A ground-state bootstrap for a spin-½ chain with XX, X and Z terms

Each site n ∈ ℤ has a spin ½, with Pauli matrices Xₙ, Yₙ, Zₙ, and

H = Σₙ [XₙXₙ₊₁ − Xₙ + Zₙ].

Without a trial state, bound ⟨Xₙ⟩ and the energy per site, e, in every translation-invariant ground state.

Bounds are rounded outwards (lower ones down, upper ones up). Widths and percentages come from the printed bounds.

A ground state is stationary and no local operator A can lower its energy, so ⟨[H, A]⟩ = 0 and ⟨A†[H, A]⟩ ≥ 0. Here

[H, Xₙ] = 2i(Yₙ),
[H, Yₙ] = 2i(−Xₙ − Zₙ + Xₙ₋₁Zₙ + ZₙXₙ₊₁),
[H, Zₙ] = 2i(Yₙ − Xₙ₋₁Yₙ − YₙXₙ₊₁).

A semidefinite program over locally translation-invariant density matrices on three spins gives only ⟨Xₙ⟩ ≥ −1. Each line adds one equation, or the real part of one inequality, rescaled and with its strings translated to the origin. It was picked for its gain and brevity, from up to 12 violated ones tried at that step. Its value at the previous optimum and the program's new bound follow.
- A = Y₁Z₂ + Z₁Y₂ + 2iZ₁Z₂: ⟨12X₁ − Z₁ − 10X₁X₂ − 2X₁X₃ + 4X₁X₂X₃⟩ ≥ 4 (was −28.00), and now ⟨Xₙ⟩ ≥ −0.335.
- A = 2X₁X₂ − 2iY₁X₂ + Z₁X₂: ⟨15X₁ − 19Z₁ − 10X₁X₂ + 6X₁Z₂ + 2Z₁X₂ − 8Z₁Z₂⟩ ≥ 12 (was −4.52), and now ⟨Xₙ⟩ ≥ −0.251.
- A = Y₁: ⟨X₁ + Z₁ − X₁Z₂ − Z₁X₂⟩ = 0 (was −1.03), and now ⟨Xₙ⟩ ≥ −0.070.
- A = 2X₁ − iY₁: ⟨X₁ − 5Z₁ − 2X₁X₂⟩ ≥ 4 (was 1.81), and now ⟨Xₙ⟩ ≥ 0.062.

Starting afresh from ⟨Xₙ⟩ ≤ 1:
- A = Y₁ − iZ₁ − iZ₁X₂: ⟨X₁ + 2Z₁ + 4X₁X₂ + 2X₁X₃ + 2X₁X₂X₃⟩ ≤ 0 (was 9.00), and now ⟨Xₙ⟩ ≤ 0.589.
- A = 2X₁ − 2iY₁ + X₂: ⟨4X₁ − 7Z₁ − 10X₁X₂ − 2Y₁Y₂ − 2Z₁X₂ + 2X₁Z₂X₃⟩ ≥ 8 (was 4.31), and now ⟨Xₙ⟩ ≤ 0.397.
- A = Y₁: ⟨X₁ + Z₁ − X₁Z₂ − Z₁X₂⟩ = 0 (was 0.59), and now ⟨Xₙ⟩ ≤ 0.316.
- A = Z₂ − 2X₁X₂ + 2iY₁X₂: ⟨5X₁ − 18Z₁ − 12X₁X₂ + 2X₁Z₂ + 2Y₁Y₂ − 12Z₁Z₂ − 2X₁Z₂X₃⟩ ≥ 8 (was 7.06), and now ⟨Xₙ⟩ ≤ 0.303.

Starting afresh from e ≤ 2.167:
- A = 2Y₁ − Y₁X₂ − 2iZ₁X₂: ⟨29X₁ − 10Z₁ − 22X₁X₂ + 4X₁Z₂ + 4Z₁X₂ − 8X₁X₃ + 4X₁X₂X₃⟩ ≥ 12 (was −63.22), and now e ≤ −0.049.
- A = X₁ + 2X₁X₂ − 2iY₁X₂: ⟨17Z₁ + 8X₁X₂ + 4Z₁X₂ + 8Z₁Z₂⟩ ≤ −8 (was 13.64), and now e ≤ −0.378.
- A = 2X₁ − iY₁: ⟨X₁ − 5Z₁ − 2X₁X₂⟩ ≥ 4 (was 1.12), and now e ≤ −0.754.

The state may be averaged over complex conjugation and over the Pauli strings that commute with H, which settles many equations. With the remaining ones that fit the window (for single strings A within it), and the inequalities of all A on k adjacent spins, the bounds are as follows. Widths are those of e, relative to the estimate |e| ≈ 1.36071 from the trial state below.

spins | k | equations | ⟨Xₙ⟩ | e | width / |e| | time
3 | 2 | 6 | 0.132 to 0.285 | −1.398 to −1.252 | 11% | 0.06 s
4 | 3 | 28 | 0.172 to 0.235 | −1.384 to −1.339 | 3.3% | 0.5 s
5 | 3 | 120 | 0.179 to 0.230 | −1.3705 to −1.344 | 1.9% | 2 s
6 | 3 | 496 | 0.180 to 0.216 | −1.369 to −1.353 | 1.2% | 38 s

A matrix-product state of bond dimension 16 has ⟨Xₙ⟩ = 0.1981 and proves e ≤ −1.36071. On five spins:

conditions | ⟨Xₙ⟩
equations only | −0.943 to 0.429
equations, k = 1 | 0.129 to 0.262
equations, k = 2 | 0.147 to 0.239
equations, k = 3 | 0.179 to 0.230
e ≤ −1.36071 only | 0.102 to 0.262
equations, k = 3, e ≤ −1.36071 | 0.179 to 0.204

The interval from commutators, of width 0.051, is 3.1 times narrower than the one from the trial energy, of width 0.160. On five spins positivity alone gives e ≥ −1.3727, and commutators raise that to −1.3705, closing about 18% of its gap to −1.36071. Without a trial state, the best bounds are 0.180 ≤ ⟨Xₙ⟩ ≤ 0.216 and −1.369 ≤ e ≤ −1.353. They come from the first table's row for six spins. The programs' certificates are not printed.